Closing an energy window from both sides: 7 electrons in 7 orbitals of the radical cation of carbonyl ylide with its C1–O and O–C3 bonds stretched to 2.40 Å

C₂H₄O⁺, the radical cation of carbonyl ylide (SMILES C=[O+][CH2-], with its heavy atoms numbered from the left), with its C1–O and O–C3 bonds stretched from 1.29 to 2.40 Å. We keep 7 electrons in 7 atom-centred combinations of ROHF/cc-pVDZ orbitals of the doublet, and freeze the other 16. They are 1 = sp(C1), 2 = pz(O), 3 = sp(C3), 4 = py(O), 5 = px(O), 6 = px(C1), 7 = px(C3).

H = Σ h_pq E_pq + ½ Σ (pq|rs)(E_pq E_rs − δ_qr E_ps), where E_pq = a_p†a_q + b_p†b_q, and a and b annihilate up and down electrons. Our bounds are for this finite model, defined by these rounded integrals, with h_pq = h_qp, (pq|rs) = (qp|rs) = (rs|pq) and all others zero. Repulsion integrals under 2 were replaced by their mean field. All energies are in millihartree.
h11 = −2166, h22 = −3652, h33 = −2166, h44 = −3605, h55 = −3651, h66 = −1912, h77 = −1912, h12 = −17, h13 = −4, h14 = −10, h23 = −17, h34 = 10, h56 = 2, h57 = 2, h67 = −16
(11|11) = 624, (11|22) = 262, (11|33) = 143, (11|44) = 265, (11|55) = 251, (11|66) = 526, (11|77) = 131, (22|22) = 783, (22|33) = 262, (22|44) = 690, (22|55) = 708, (22|66) = 216, (22|77) = 216, (33|33) = 624, (33|44) = 265, (33|55) = 251, (33|66) = 131, (33|77) = 526, (44|44) = 763, (44|55) = 706, (44|66) = 218, (44|77) = 218, (55|55) = 806, (55|66) = 209, (55|77) = 209, (66|66) = 573, (66|77) = 123, (77|77) = 573
(12|12) = 2, (14|14) = 4, (16|16) = 36, (23|23) = 2, (24|24) = 42, (25|25) = 43, (34|34) = 4, (37|37) = 36, (45|45) = 39
(11|12) = −6, (11|14) = 7, (11|24) = −18, (11|34) = −3, (11|67) = 8, (22|12) = −9, (22|14) = 18, (22|23) = −9, (22|34) = −18, (22|56) = −4, (22|57) = −4, (22|67) = 2, (33|14) = 3, (33|23) = −6, (33|24) = 18, (33|34) = −7, (33|67) = 8, (44|12) = −8, (44|14) = 22, (44|23) = −8, (44|34) = −22, (44|56) = −4, (44|57) = −4, (44|67) = 2, (55|12) = −9, (55|14) = 21, (55|23) = −9, (55|34) = −21, (55|56) = −6, (55|57) = −6, (55|67) = 2, (66|12) = −8, (66|14) = 8, (66|24) = −12, (66|34) = −2, (66|56) = −2, (66|67) = 8, (77|14) = 2, (77|23) = −8, (77|24) = 12, (77|34) = −8, (77|57) = −2, (77|67) = 8
(12|14) = −2, (15|45) = 2, (16|25) = 2, (16|45) = −2, (23|34) = 2, (25|37) = 2, (35|45) = −2, (37|45) = 2

We want a narrow window on the energy E of the lowest doublet. Is the lower bound or the trial state more at fault? The variational 2-RDM (two-electron reduced density matrix) lower bound, or bootstrap, is a semidefinite program. Its unknowns are the one- and two-body moments (expectation values), and it minimizes ⟨H⟩ under conditions that the true state meets. The moments that it finds, the minimizer, need not be those of any state. They can be taken real, and averaged over spin rotations and the changes of orbitals' signs that leave H unchanged. For an open shell, averaging over rotations makes the program smaller but the bound weaker. We start with the sum rules ⟨N⟩ = 7, ⟨E_pq N⟩ = 7⟨E_pq⟩ and ⟨S²⟩ = ¾, and with ⟨O†O⟩ ≥ 0 for every O that removes two electrons (the P condition), adds two (Q) or moves one (G). At each step we try further conditions, going on to larger ones, up to a limit, if none gains much. We shortlist them by their results, and from that list keep the cheapest that gains at least half as much as the best. We then try some larger trial states, and take the smallest that would gain more than that condition did. As if full CI were out of reach, we allow at most 666 coefficients.

For orbital 1, say, α1 = a1†a1, β1 = b1†b1, α1′ = 1 − α1, n1 = E11, q1 = n1 − 1, S1 is its spin, and s1 projects on single occupation. A configuration lists the number of electrons in each orbital. The upper bound comes from a cheap configuration-interaction (CI) trial state, here CI in the configurations 1111111, 1111210, 1111201, 1201111, 0211111, 1102111 and 0112111, at −12966.703. Its main configurations, with their weights rounded down, are 1111111 22.4%, 1201111 17.0%, 0211111 17.0%, 1102111 15.9%, 0112111 15.9%, 1111210 5.7%. We start from the minimizer's likeliest configuration, and add others, now and later, in order of their gains in perturbation theory. Numbers are computed in floating point unless they are called proved. Proved bounds are rounded outwards. Unproved energies and gains can be off by 1 in their last digit, as we round them so that they add up. Working uses the printed numbers, an expectation value given without working uses the unrounded moments, and a 0 may be a small number rounded.

Step 1. P, Q and G give −13147.131, which leaves a gap of 180.428. We show a few of the moments, rounded, in units of 10⁻⁴. We mostly pick ones that differ a lot from the trial state's, or that a test below depends on.
moment | meaning | trial state | minimizer
q5 | excess electrons in px(O) | 1153 | 5274
q6 | excess electrons in px(C1) | −576 | −3167
s5 | px(O) singly occupied | 8847 | 4669
q1q6 | excess electrons in sp(C1) times excess electrons in px(C1) | 0 | −1015
q5q6 | excess electrons in px(O) times excess electrons in px(C1) | −576 | −2738
S6·S7 | spin correlation of px(C1) and px(C3) | 2211 | 417
E41 | an electron from sp(C1) to py(O) | −2193 | −4594
Against the trial state, the minimizer changes the terms of H that move no electrons by −47.22. Among the others, it saves most on moving an electron from sp(C1) to py(O) (−38.89), then an electron from sp(C3) to py(O) (−38.89), then an electron from sp(C1) to pz(O) (−22.50).

Erdahl's T1 condition is ⟨O†O + OO†⟩ ≥ 0 for any sum O of products of three annihilators. The three-body terms cancel. T2 is like T1, but for products of a creator followed by two annihilators. The negative eigenvalues of the whole T1 matrix, over spin orbitals, add up to −16603 in those units, with most weight on products of the orbitals 567 (8%), 134 (7%), 146 (4%) and 347 (4%). Those of T2 add up to −63669, led by 4†12 (2%), 4†23 (2%), 2†14 (2%) and 2†34 (2%).

To find the numbered tests, we scan thousands of simple inequalities at the minimizer, and pick a few that it breaks, favouring short ones with a large estimated gain.

(1) X = −q1 − q6, or 2 less the electrons in sp(C1) and px(C1), takes integer values, so X² ≥ X.
⟨X⟩ = ⟨−q1 − q6⟩ = −(−2292) − (−3167) = 5459
⟨X²⟩ = ⟨2 − s1 − s6 + 2 q1q6⟩ = 20000 − 6825 − 6792 + 2(−1015) = 4353
⟨½X(X − 1)⟩ = ½(4353) − ½(5459) = −553, which is impossible. The trial state gives 0.

(2) This tests a diagonal element of T1 on px(O), px(C1) and px(C3), with u = a5a6a7, writing (u,v) for ⟨u†v + vu†⟩.
(u,u) = ⟨α5α6α7 + α5′α6′α7′⟩ = ⟨1 − α5 − α6 − α7 + α5α6 + α5α7 + α6α7⟩ = 10000 − 7637 − 3417 − 3417 + 1571 + 1571 + 1002 = −327, which is impossible. The trial state gives 517. Mixing in 327/844 ≈ 39% of the trial state would repair it, so alone it can close at most that much of the gap.

Three sets in braces give the orbitals for each of O's three factors. Doublet or quartet limits O to that spin. We can ask that a few orbitals have a positive reduced density matrix, with only the electron numbers and spins that the other orbitals can complete. Its higher moments are new unknowns, shared with any other condition on those orbitals.
A condition's cost is its number of Lagrange multipliers: one for an equation or inequality, and r(r + 1)/2 for each spin block with r rows, which makes 3724 for P, Q and G. Its least eigenvalue is that of its matrix at the current minimizer, in the moments' units, with a row for each distinct product of operators. Its gain is the rise in the bound when we add it and solve again. A density matrix has a row for each allowed state. Higher moments are chosen to make the least eigenvalue as large as possible, even where kept conditions share them.
To search for good orbitals for a type of condition, we estimate the gains of many choices, solve with up to three of the most promising, and list the best. Other candidates may just take the orbitals of a numbered test. In all we solve with 11 conditions, and list 8.
condition | cost | least eigenvalue | gain
(1) alone | 1 | – | 8.900
(2) alone | 1 | – | 0.201
(1) for every choice of orbitals | 21 | – | 15.925
(2) for every choice of orbitals | 35 | – | 0.328
T1 on {3}{1,2,4}{2,3,4} | 72 | −229 | 0.908
density matrix of {2,3,4} | 105 | −27 | 1.317
density matrices of {1,2,4} and {2,3,4} | 210 | −27 | 2.182
doublet T2 on {1,2,3}†{1,4}{3,4} | 231 | −173 | 0.350
We keep (1) alone, and the gap falls to 171.528.

We can also lower the upper bound. The trial state has 44 coefficients, one for each spin-adapted configuration, and we try some with more.
trial state | coefficients | fall in energy
the same CI with 0202111 and 1210111 added | 51 | 86.627
the same CI with 0202111, 1210111, 0112210 and 1102201 added | 55 | 87.839
the same CI with 0202111, 1210111, 0112210, 1102201, 0211210, 1201201, 1012111, 2101111 and 0121111 added | 74 | 96.111
CISD (up to two electrons moved from 1111111) | 644 | 111.801
We move to the same CI with 0202111 and 1210111 added, at −13053.330, and the gap falls to 84.901.

Step 2. The unit is now 10⁻³.
moment | meaning | trial state | minimizer
q5 | excess electrons in px(O) | 5 | 589
q7 | excess electrons in px(C3) | −2 | −278
s5 | px(O) singly occupied | 995 | 404
q1q3 | excess electrons in sp(C1) times excess electrons in sp(C3) | 237 | −24
E65 | an electron from px(O) to px(C1) | 18 | 408

The negative eigenvalues of T1 add up to −1410, led by 134 (7%), 567 (6%), 147 (5%) and 347 (5%). Those of T2 add up to −5431, led by 4†23 (2%), 2†34 (2%), 2†14 (2%) and 4†12 (2%).

(3) This tests a diagonal element of T1 on sp(C1), sp(C3) and py(O), with u = a1a3a4.
(u,u) = ⟨α1α3α4 + α1′α3′α4′⟩ = ⟨1 − α1 − α3 − α4 + α1α3 + α1α4 + α3α4⟩ = 1000 − 390 − 382 − 604 + 143 + 107 + 111 = −15, which is impossible. The trial state gives 14.8.

(4) X = −q3 − q7, or 2 less the electrons in sp(C3) and px(C3), takes integer values, so X² ≥ X.
⟨X⟩ = ⟨−q3 − q7⟩ = −(−235) − (−278) = 513
⟨X²⟩ = ⟨2 − s3 − s7 + 2 q3q7⟩ = 2000 − 693 − 717 + 2(−88) = 414
⟨½X(X − 1)⟩ = ½(414) − ½(513) = −49.5, which is impossible. The trial state gives 0.

Braces limit O to some orbitals.
We solve with 31 conditions, and list 9. From a long list like this one we also drop some at random, but never the best of all.
condition | cost | least eigenvalue | gain
(4) alone | 1 | – | 6.940
(1) for every choice of orbitals | 21 | – | 7.025
(4) for every choice of orbitals | 21 | – | 7.025
T1 on {1,3,4} | 37 | −15 | 0.201
quartet T2 on {2,3,4,7}†{1,3,4,7}{2,3,4,7} | 820 | −26 | 1.166
T1 on {1,2,3,4,5} | 875 | −28 | 1.865
doublet T2 on {1,2,4}†{1,2,3,4}{1,2,3,4} | 1176 | −39 | 1.448
density matrices of {1,2,3,4} and {2,3,4,7} | 1886 | −0.91 | 15.533
quartet T2 on {1,2,3,4,7}†{1,3,4,6,7}{2,3,4,6,7} | 2850 | −29 | 1.725
We keep the density matrices of {1,2,3,4} and {2,3,4,7}, and the gap falls to 69.368.

trial state | coefficients | fall in energy
CI with at most one singly occupied orbital | 140 | −205.341
multireference CISD (up to two electrons moved from 0202111 or 1201111) | 492 | 21.929
CI with at most three singly occupied orbitals | 560 | −29.419
CISDT (up to three electrons moved from 0202111) | 616 | 24.293
We move to multireference CISD (up to two electrons moved from 0202111 or 1201111), at −13075.259, and the gap falls to 47.439.

Step 3.
moment | meaning | trial state | minimizer
q5 | excess electrons in px(O) | 133 | 580
s5 | px(O) singly occupied | 863 | 408
S5·S6 | spin correlation of px(O) and px(C1) | −443 | −188
E21 | an electron from sp(C1) to pz(O) | 446 | 485
E41 | an electron from sp(C1) to py(O) | −508 | −532
Against the trial state, the minimizer changes the terms of H that move no electrons by −17.45. Among the others, it saves most on moving an electron from sp(C1) to pz(O) (−4.95), then an electron from sp(C1) to py(O) (−4.90), then an electron from pz(O) to sp(C3) (−4.76).

The negative eigenvalues of T1 add up to −799, led by 567 (7%), 357 (5%), 146 (5%) and 156 (4%). Those of T2 add up to −3281, led by 5†57 (2%), 5†56 (2%), 6†35 (2%) and 7†15 (2%).

T2′ extends T2 by letting each of its two squares add its own single annihilators, on any of the same orbitals, to O.
We solve with 13 conditions, and list 8.
condition | cost | least eigenvalue | gain
(1) for every choice of orbitals | 21 | – | 0.037
density matrices of {1,2,5}, {1,2,6}, {1,2,7} and {5,6,7} | 420 | −0.87 | 1.628
doublet T2 on {1,2,3,4}†{5,6,7}{5,6,7} | 666 | −39 | 1.503
T2′ on {1,2,3,4}†{5,6,7}{5,6,7} | 1353 | −40 | 1.550
T1 on {1,3,6,7}{1,3,5,6,7}{2,3,4,6,7} | 3951 | −37 | 2.439
all of T1 | 6958 | −38 | 2.974
T2′ on {1,2,3,4,6} | 10455 | −32 | 4.064
T2′ on {1,2,3,4,6,7}†{3,5,6,7}{1,3,4,5,6,7} | 24891 | −57 | 4.119
The last addition has cut the gain of (1) for every choice of orbitals from 7.025 to 0.037. We keep T1 on {1,3,6,7}{1,3,5,6,7}{2,3,4,6,7}, and the gap falls to 45.000.

trial state | coefficients | fall in energy
the same CI with 2110201, 1120210 and 1120201 added | 498 | 3.524
the same CI with 2110201, 1120210, 1120201, 2011201, 0121210, 1012201, 2110210 and 0220210 added | 507 | 8.305
multireference CISD (up to two electrons moved from 0202111, 1201111 or 0211111) | 546 | 1.146
CISDT (up to three electrons moved from 0202111) | 616 | 2.364
We move to the same CI with 2110201, 1120210 and 1120201 added, at −13078.783, and the gap falls to 41.476.

Step 4. The unit is now 10⁻⁴.
moment | meaning | trial state | minimizer
q6 | excess electrons in px(C1) | −2093 | −3503
q7 | excess electrons in px(C3) | −569 | −2625
s5 | px(O) singly occupied | 7300 | 4232
S5·S6 | spin correlation of px(O) and px(C1) | −4097 | −2026
E21 | an electron from sp(C1) to pz(O) | 4239 | 4767

The negative eigenvalues of T1 add up to −819, led by 146 (7%), 126 (6%), 347 (5%) and 114 (4%). Those of T2 add up to −8816, led by 6†16 (2%), 1†14 (2%), 6†56 (2%) and 6†46 (2%).

(5) X = −q6 − q7, or 2 less the electrons in px(C1) and px(C3), takes integer values, so X² ≥ X.
⟨X⟩ = ⟨−q6 − q7⟩ = −(−3503) − (−2625) = 6128
⟨X²⟩ = ⟨2 − s6 − s7 + 2 q6q7⟩ = 20000 − 6442 − 7341 + 2(−202) = 5813
⟨½X(X − 1)⟩ = ½(5813) − ½(6128) = −157.5, which is impossible. The trial state gives 19.

We solve with 8 conditions, and list 7.
condition | cost | least eigenvalue | gain
(5) alone | 1 | – | 0.114
density matrix of {6,7} | 15 | −20 | 0.114
density matrices of {1,2,5}, {1,2,6}, {1,2,7} and {1,3,5} | 420 | −1.8 | 1.078
density matrix of {1,3,4,6} | 943 | −2.3 | 6.160
T2′ on {1,2,3,5,6,7}†{1,6}{2,4,5,6,7} | 9741 | −200 | 1.636
doublet T2 on {1,2,4,5,6}†{1,2,4,5}{2,3,4,5,6} | 12090 | −156 | 1.905
T2′ on {1,2,3,4,6,7}†{3,5,6,7}{1,3,4,5,6,7} | 24891 | −288 | 2.163
We keep the density matrix of {1,3,4,6}, and the gap falls to 35.316.

trial state | coefficients | fall in energy
the same CI with 2011201, 1012201 and 1021201 added | 504 | 3.735
the same CI with 2011201, 1012201, 1021201, 0121210, 0220210, 2110210, 2002201 and 1021210 added | 512 | 7.706
We move to the same CI with 2011201, 1012201, 1021201, 0121210, 0220210, 2110210, 2002201 and 1021210 added, at −13086.489, and the gap falls to 27.610.

Step 5. The unit is now 10⁻³.
moment | meaning | trial state | minimizer
q3 | excess electrons in sp(C3) | −374 | −271
q7 | excess electrons in px(C3) | −153 | −290
s7 | px(C3) singly occupied | 844 | 705
E21 | an electron from sp(C1) to pz(O) | 459 | 512
E75 | an electron from px(O) to px(C3) | 263 | 354
Against the trial state, the minimizer changes the terms of H that move no electrons by −19.39. Among the others, it saves most on moving an electron from sp(C1) to pz(O) (−6.50), then an electron from px(O) to px(C3) (−2.80).

The negative eigenvalues of T1 add up to −88, led by 126 (7%), 237 (7%), 146 (5%) and 347 (5%). Those of T2 add up to −906, led by 6†56 (2%), 7†57 (2%), 6†16 (2%) and 1†77 (2%).

We solve with 6 conditions, and list 5.
condition | cost | least eigenvalue | gain
density matrix of {1,2,4,6} | 943 | −0.12 | 2.867
all of T1 | 6958 | −7.8 | 0.470
doublet T2 on {1,2,4,6,7}†{1,4,6,7}{1,2,4,5,7} | 12090 | −12 | 0.353
T2′ on {1,2,3,4,6,7}†{3,5,6,7}{1,3,4,5,6,7} | 24891 | −41 | 1.861
T2′ on {1,2,3,4,5,7} | 30201 | −22 | 5.945
We keep T2′ on {1,2,3,4,5,7}, and the gap falls to 21.665.

trial state | coefficients | fall in energy
the same CI with 1012210, 2011210 and 0022210 added | 517 | 2.632
the same CI with 1012210, 2011210, 0022210, 0121201, 2020201, 0220201, 0022201 and 2112001 added | 524 | 3.269
multireference CISD (up to two electrons moved from 1111201 or 0202111) | 565 | 0.819
multireference CISD (up to two electrons moved from 1111201, 0202111 or 1201111) | 614 | 0.928
The condition gained more, so the trial state stays.

We stop here, at our limit of five steps.

These five additions cost 36982. Leaving out each addition in turn would lose 0.000, 9.662, 1.156, 4.256 and 5.945. So (1) could now be dropped. For comparison, with the last trial state, P, Q and G would leave 54.921 with all of T1 at a cost of 6958, or 37.033 with all of T2′ at a cost of 74781.

For the member of the multiplet with Sz = S, which S₊ annihilates, instead of the average over rotations, P, Q and G alone would cost 10675 and leave an energy gap of 56.766.

For the conditions that we kept, the Lagrange multipliers write H as a constant plus terms with nonnegative expectation values (a sum-of-squares certificate, too long to print). Rounding them and the trial state, checking in exact arithmetic and rounding the result outwards proves −13108.155 ≤ E ≤ −13086.488.
Evaluating the certificate in the trial state shows where the remaining gap is, rounded so as to add up: 0.551 in P, 0.938 in Q, 5.838 in G, 3.304 in the density matrices of {1,2,3,4} and {2,3,4,7}, 2.579 in T1 on {1,3,6,7}{1,3,5,6,7}{2,3,4,6,7}, 1.594 in the density matrix of {1,3,4,6} and 6.861 in T2′ on {1,2,3,4,5,7}. The other condition has under 0.001. Full CI, which is affordable here, gives −13090.221, so 3.732 of the gap is the trial state's own error.